From DQG towards DQG+T1+T2, one inequality at a time: 3-borylcyclopropene (C₃H₅B) with C1–C3 and C2–C3 at 1.7 Å, (6e, 6o)

The model geometry is Cs, with these bond lengths in Å: C1–C2 1.28; C1–C3, C2–C3 1.54; B–C3 1.53; C1–H1, C2–H2 1.06; C3–H3 1.09; B–H4 1.17; B–H5 1.17. Angles: C1–C3–B 121°, H3–C3–B 119°, H4–B–C3 120°, H5–B–C3 120°, H1–C1–C3 141°. Dihedrals: H1–C1–C3–B 75°, C1–C3–B–H4 about −151°, H5–B–C3–C1 about 29°, H3–C3–B–H4 0°. From there C1–C3 and C2–C3 are set to 1.7 Å, with the other exactly given coordinates fixed. H is the Coulomb Hamiltonian of 6 electrons in the 6 natural orbitals of a ¹A′ CASSCF/6-31G solution, with 11 inner orbitals (9 a′, 2 a″) kept full. This finite model is defined by its integrals in double precision, and its lower bounds say nothing about the continuum.

Orbitals (Cs labels; main atomic weights):
1 (a′): σ(C2–C3, C1–C3); C1/C2 2p 56%, C3 2p 33%
2 (a″): mixed; C3 2p 58%, C1/C2 2p 27%
3 (a′): mixed; C1/C2 2p 99%
4 (a″): mixed; C1/C2 2p 100%
5 (a″): σ*(C2–C3, C1–C3); C1/C2 2p 53%, C3 2p 33%
6 (a′): σ*(C2–C3, C1–C3); C3 2p 40%, C1/C2 2p 27%, C3 2s 18%

The determinant Φ with occupations |222000⟩ lies at −140.9937 hartree. E is H's lowest singlet eigenvalue, in millihartree (mEh) from there, and −E will be called the correlation energy. Starting from the DQG lower bound, how much does each short violated inequality of type T1 or T2 buy?

Energy bounds are rounded outwards (lower ones down, upper ones up). The gaps and percentages that follow come from the printed numbers.

⟨H⟩ is linear in the one- and two-electron density matrices (the moments), so its minimum under conditions that every state obeys is a lower bound, here certified in interval arithmetic. The minimizing moments are called the optimum. With annihilators a, occupations n = a†a and their total N, ⟨B†B⟩ ≥ 0 for any linear combination B of monomials aa (D), a†a† (Q) or a†a (G). For aaa (T1) or a†aa (T2), the three-electron terms cancel in ⟨B†B + BB†⟩ ≥ 0. The moments are spin-invariant, and obey the sum rules ⟨X(N − 6)⟩ = ⟨XS_z⟩ = 0 for X = 1 or a†a.

Full CI (92 ¹A′ functions) gives a state Ψ with the leading weights |222000⟩ 0.916, |220200⟩ 0.032, |112011⟩ 0.015, |202020⟩ 0.012, |121110⟩ 0.0094, |022002⟩ 0.0058 and occupations 1.957, 1.952, 1.918, 0.082, 0.055, 0.036. Ψ proves E ≤ −93.251 and is numerically exact, so a lower bound's gap to that is its own slack. DQG gives E ≥ −102.28, a gap of 9.7% of the correlation energy, and DQG+T1+T2 gives E ≥ −93.926 (0.72%, in 0.6 s). Each step below finds a few monomials that expose a violation in the last optimum, imposes the condition on all their combinations (a small block of its matrix), and minimizes again. Progress is given as a share of the way from DQG to DQG+T1+T2. Moments are uncertified, and those of the DQG optimum include the occupations 1.953, 1.941, 1.909, 0.091, 0.061, 0.046.

Step 1. The optimum violates T2 on orbitals 1 [σ(C2–C3, C1–C3)], 2 [mixed] and 5, 6 [σ*(C2–C3, C1–C3)]. Take B₁ = a†₅↓a₆↑a₂↑ and B₂ = a†₅↓a₅↑a₁↑ (braces are anticommutators).
rounded mean of | Ψ | DQG
{B₁†, B₁} = n₂↑(1−n₅↓)n₆↑ + (1−n₂↑)n₅↓(1−n₆↑) = n₅↓ − n₂↑n₅↓ + n₂↑n₆↑ − n₅↓n₆↑ | 0.019 | 0.028
{B₂†, B₂} = n₁↑n₅↑(1−n₅↓) + (1−n₁↑)(1−n₅↑)n₅↓ | 0.011 | 0.003
{B₁†, B₂} = [(1−n₅↓) + n₅↓]a†₂↑a†₆↑a₅↑a₁↑ = a†₂↑a†₆↑a₅↑a₁↑ | 0.013 | 0.015
In the last column the cross term's size exceeds the Cauchy–Schwarz limit √(0.028×0.003) = 0.009. For B = B₁ − 2B₂, ⟨B†B + BB†⟩ = 0.028 + 4×0.003 − 4×0.015 = −0.020, against 0.011 in Ψ. Then E ≥ −101.85, up by 0.43, and 5.1% of the way.

Step 2. The optimum violates T1 on orbitals 1 [σ(C2–C3, C1–C3)] and 3, 4 [mixed]. Take B₁ = a₄↓a₃↑a₁↑ and B₂ = a₄↑a₃↑a₁↓.
rounded mean of | Ψ | after step 1
{B₁†, B₁} = n₁↑n₃↑n₄↓ + (1−n₁↑)(1−n₃↑)(1−n₄↓) = 1 − n₁↑ − n₃↑ − n₄↓ + n₁↑n₃↑ + n₁↑n₄↓ + n₃↑n₄↓ | 0.004 | 0.001
{B₂†, B₂} = n₁↓n₃↑n₄↑ + (1−n₁↓)(1−n₃↑)(1−n₄↑) | 0.002 | −0.001
{B₁†, B₂} = [n₃↑ + (1−n₃↑)]a†₁↑a†₄↓a₄↑a₁↓ = a†₁↑a†₄↓a₄↑a₁↓ | 0.001 | 0.004
The last column's −0.001 for B₂ is already impossible, and the cross term makes it worse. For B = B₁ − B₂, ⟨B†B + BB†⟩ = 0.001 − 0.001 − 2×0.004 = −0.008, against 0.004 in Ψ. Then E ≥ −101.69, up by 0.16, and 7.1% of the way.

Step 3. The optimum violates T2 on orbitals 1 [σ(C2–C3, C1–C3)], 2, 3, 4 [mixed] and 5 [σ*(C2–C3, C1–C3)]. Take B₁ = a†₄↓a₂↑a₁↑ and B₂ = a†₃↓a₅↑a₂↑.
rounded mean of | Ψ | after step 2
{B₁†, B₁} = n₁↑n₂↑(1−n₄↓) + (1−n₁↑)(1−n₂↑)n₄↓ = n₄↓ + n₁↑n₂↑ − n₁↑n₄↓ − n₂↑n₄↓ | 0.921 | 0.928
{B₂†, B₂} = n₂↑(1−n₃↓)n₅↑ + (1−n₂↑)n₃↓(1−n₅↑) | 0.007 | 0.001
{B₁†, B₂} = −[n₂↑ + (1−n₂↑)]a†₁↑a†₃↓a₅↑a₄↓ = −a†₁↑a†₃↓a₅↑a₄↓ | 0.055 | 0.070
In the last column the cross term's size exceeds the Cauchy–Schwarz limit √(0.928×0.001) = 0.030. For B = B₁ − 9B₂, ⟨B†B + BB†⟩ = 0.928 + 81×0.001 − 18×0.070 = −0.251, against 0.498 in Ψ. Then E ≥ −101.62, up by 0.07, and 7.9% of the way.

Step 4. The optimum violates T1 on orbitals 2, 3, 4 [mixed] and 6 [σ*(C2–C3, C1–C3)]. Take B₁ = a₆↑a₃↓a₃↑ and B₂ = a₄↑a₃↑a₂↓.
rounded mean of | Ψ | after step 3
{B₁†, B₁} = n₃↑n₃↓n₆↑ + (1−n₃↑)(1−n₃↓)(1−n₆↑) = 1 − n₃↑ − n₃↓ − n₆↑ + n₃↑n₃↓ + n₃↑n₆↑ + n₃↓n₆↑ | 0.048 | 0.047
{B₂†, B₂} = n₂↓n₃↑n₄↑ + (1−n₂↓)(1−n₃↑)(1−n₄↑) | 0.002 | −0.001
{B₁†, B₂} = −[n₃↑ + (1−n₃↑)]a†₃↓a†₆↑a₄↑a₂↓ = −a†₃↓a†₆↑a₄↑a₂↓ | 0.007 | 0.013
The last column's −0.001 for B₂ is already impossible, and the cross term makes it worse. For B = B₁ − 3B₂, ⟨B†B + BB†⟩ = 0.047 − 9×0.001 − 6×0.013 = −0.040, against 0.024 in Ψ. Then E ≥ −101.41, up by 0.21, and 10% of the way.

Step 5. The optimum violates T2 on orbitals 1 [σ(C2–C3, C1–C3)], 3, 4 [mixed] and 5, 6 [σ*(C2–C3, C1–C3)]. Take B₁ = a†₄↑a₆↑a₅↑ and B₂ = a†₃↑a₆↑a₁↑.
rounded mean of | Ψ | after step 4
{B₁†, B₁} = (1−n₄↑)n₅↑n₆↑ + n₄↑(1−n₅↑)(1−n₆↑) = n₄↑ − n₄↑n₅↑ − n₄↑n₆↑ + n₅↑n₆↑ | 0.0394 | 0.0392
{B₂†, B₂} = n₁↑(1−n₃↑)n₆↑ + (1−n₁↑)n₃↑(1−n₆↑) | 0.0085 | 0.0039
{B₁†, B₂} = [n₆↑ + (1−n₆↑)]a†₃↑a†₅↑a₄↑a₁↑ = a†₃↑a†₅↑a₄↑a₁↑ | 0.0137 | 0.0180
In the last column the cross term's size exceeds the Cauchy–Schwarz limit √(0.0392×0.0039) = 0.0124. For B = B₁ − 2B₂, ⟨B†B + BB†⟩ = 0.0392 + 4×0.0039 − 4×0.0180 = −0.0172, against 0.0186 in Ψ. Then E ≥ −101.20, up by 0.21, and 13% of the way.

Step 6. The optimum violates T2 on orbitals 1 [σ(C2–C3, C1–C3)] and 3, 4 [mixed]. Take B₁ = a†₁↓a₄↓a₃↑ and B₂ = a†₁↑a₄↑a₃↑.
rounded mean of | Ψ | after step 5
{B₁†, B₁} = (1−n₁↓)n₃↑n₄↓ + n₁↓(1−n₃↑)(1−n₄↓) = n₁↓ − n₁↓n₃↑ − n₁↓n₄↓ + n₃↑n₄↓ | 0.0041 | 0.0014
{B₂†, B₂} = (1−n₁↑)n₃↑n₄↑ + n₁↑(1−n₃↑)(1−n₄↑) | 0.0018 | 0.0001
{B₁†, B₂} = −[n₃↑ + (1−n₃↑)]a†₁↑a†₄↓a₄↑a₁↓ = −a†₁↑a†₄↓a₄↑a₁↓ | −0.0015 | −0.0038
In the last column the cross term's size exceeds the Cauchy–Schwarz limit √(0.0014×0.0001) = 0.0004. For B = B₁ + B₂, ⟨B†B + BB†⟩ = 0.0014 + 0.0001 − 2×0.0038 = −0.0061, against 0.0029 in Ψ. Then E ≥ −101.10, up by 0.10, and 14% of the way.

Step 7. The optimum violates T1 on orbitals 1 [σ(C2–C3, C1–C3)], 2, 3, 4 [mixed] and 6 [σ*(C2–C3, C1–C3)]. Take B₁ = a₄↓a₃↑a₁↑, B₂ = a₆↓a₂↑a₁↑ and B₃ = a₆↑a₂↓a₁↑.
rounded mean of | Ψ | after step 6
{B₁†, B₁} = n₁↑n₃↑n₄↓ + (1−n₁↑)(1−n₃↑)(1−n₄↓) = 1 − n₁↑ − n₃↑ − n₄↓ + n₁↑n₃↑ + n₁↑n₄↓ + n₃↑n₄↓ | 0.0040 | 0.0034
{B₂†, B₂} = n₁↑n₂↑n₆↓ + (1−n₁↑)(1−n₂↑)(1−n₆↓) | 0.0035 | 0.0032
{B₃†, B₃} = n₁↑n₂↓n₆↑ + (1−n₁↑)(1−n₂↓)(1−n₆↑) | 0.0053 | 0.0031
{B₁†, B₂} = [n₁↑ + (1−n₁↑)]a†₃↑a†₄↓a₆↓a₂↑ = a†₃↑a†₄↓a₆↓a₂↑ | −0.0006 | −0.0036
{B₁†, B₃} = [n₁↑ + (1−n₁↑)]a†₃↑a†₄↓a₆↑a₂↓ = a†₃↑a†₄↓a₆↑a₂↓ | 0.0002 | 0.0038
{B₂†, B₃} = [n₁↑ + (1−n₁↑)]a†₂↑a†₆↓a₆↑a₂↓ = a†₂↑a†₆↓a₆↑a₂↓ | 0.0015 | 0.0022
For B = B₁ + B₂ − B₃, the last column gives ⟨B†B + BB†⟩ = 0.0034 + 0.0032 + 0.0031 − 2×0.0036 − 2×0.0038 − 2×0.0022 = −0.0095, against 0.0082 in Ψ. Then E ≥ −101.01, up by 0.09, and 15% of the way.

Step 8. The optimum violates T1 on orbitals 3, 4 [mixed] and 5 [σ*(C2–C3, C1–C3)]. Take B₁ = a₅↓a₅↑a₃↑ and B₂ = a₄↓a₄↑a₃↑.
rounded mean of | Ψ | after step 7
{B₁†, B₁} = n₃↑n₅↑n₅↓ + (1−n₃↑)(1−n₅↑)(1−n₅↓) = 1 − n₃↑ − n₅↑ − n₅↓ + n₃↑n₅↑ + n₃↑n₅↓ + n₅↑n₅↓ | 0.0490 | 0.0538
{B₂†, B₂} = n₃↑n₄↑n₄↓ + (1−n₃↑)(1−n₄↑)(1−n₄↓) | 0.0004 | −0.0005
{B₁†, B₂} = [n₃↑ + (1−n₃↑)]a†₅↑a†₅↓a₄↓a₄↑ = a†₅↑a†₅↓a₄↓a₄↑ | 0.0034 | 0.0084
The last column's −0.0005 for B₂ is already impossible, and the cross term makes it worse. For B = B₁ − 4B₂, ⟨B†B + BB†⟩ = 0.0538 − 16×0.0005 − 8×0.0084 = −0.0214, against 0.0282 in Ψ. Then E ≥ −100.89, up by 0.12, and 17% of the way.

Some later steps, taken in the same way:
step | type | the block's lowest eigenvalue | E ≥ | of the way | gap over −E
10 | T1 | −0.0017 | −100.72 | 19% | 8.0%
15 | T2 | −0.0027 | −99.61 | 32% | 6.8%
20 | T1 | −0.0017 | −98.98 | 40% | 6.1%
30 | T1 | −0.00096 | −98.33 | 47% | 5.4%
40 | T1 | −0.00050 | −97.81 | 54% | 4.9%

At step 10, withdrawing the block of step 1, 2, 3, 4, 5, 6, 7 or 8 would cost 0.58, 0.03, 0.46, 0.35, 0.14, 0.20, 0.11 or 0.22 mEh. After step 40, the whole matrices still have an eigenvalue of −0.0033 in T1 and −0.0046 in T2.